Euler–Rayleigh sums for a confined well in five dimensions

A particle in five dimensions is kept in r < 1, with ψ = 0 at r = 1. It has H = p² − λv, with ħ = 1 and v = 1 − r. Enclose the coupling λ₁ above which it has a negative level with angular momentum ℓ = 1. Also bound the next such coupling λ₂ with the same symmetry.

Bounds are rounded outwards (lower ones down, upper ones up). Gaps and percentages come from the rounded numbers as printed.

Writing ψ = rYf(r), with Y a spherical harmonic, makes f a radial function in 7 dimensions, with ∇²f = f″ + 6f′/r and weight r⁶. The wall sets f(1) = 0. The regular solution of −∇²f = λvf is Σ(−λ)ᵏfₖ, with f₀ = 1, and each rⁿ in vfₖ puts rⁿ⁺²/((n + 2)(n + 7)) into fₖ₊₁. With cₖ = fₖ(1), Σ(−λ)ᵏcₖ is entire of order ½ and equals Π(1 − λ/λⱼ). Newton's identities give sₖ = Σλⱼ⁻ᵏ, and sₖ^(−1/k) < λ₁ < sₖ₋₁/sₖ.

Order 1:
  f₁ = r²/14 − r³/24
  c₁ = 1/14 − 1/24 = 5/168
  s₁ = c₁ = 5/168
so λ₁ ≥ 33.6.

Order 2:
  f₂ = r⁴/504 − 19r⁵/8400 + r⁶/1584
  c₂ = 1/504 − 19/8400 + 1/1584 = 7/19800
  s₂ = c₁s₁ − 2c₂ = 25/28224 − 7/9900 = 1387/7761600
so λ₁ ≥ 74 and λ₁ ≤ 167.

Order 3:
  f₃ = r⁶/33264 − 107r⁷/2116800 + 401r⁸/14414400 − r⁹/199584
  c₃ = 1/33264 − 107/2116800 + 401/14414400 − 1/199584 = 211/90810720
  s₃ = c₁s₂ − c₂s₁ + 3c₃ = 1387/260789760 − 1/95040 + 211/30270240 = 1997/1130088960
so λ₁ ≥ 82.7 and λ₁ ≤ 101.2.

So 82.7 ≤ λ₁ ≤ 101.2, a gap of 22% of λ₁ itself. Numerically (uncertified) λ₁ ≈ 85.51. On the same scale the lower bounds 33.6, 74.0 and 82.7 miss it by 61%, 13% and 3.3%, and the upper bounds 167.0 and 101.2 by 95% and 18%.

Removing the first term from s₂, which works best, gives λ₂ ≥ (1387/7761600 − 1/101.2²)^(−1/2) ≥ 111, against about 195.1 (uncertified).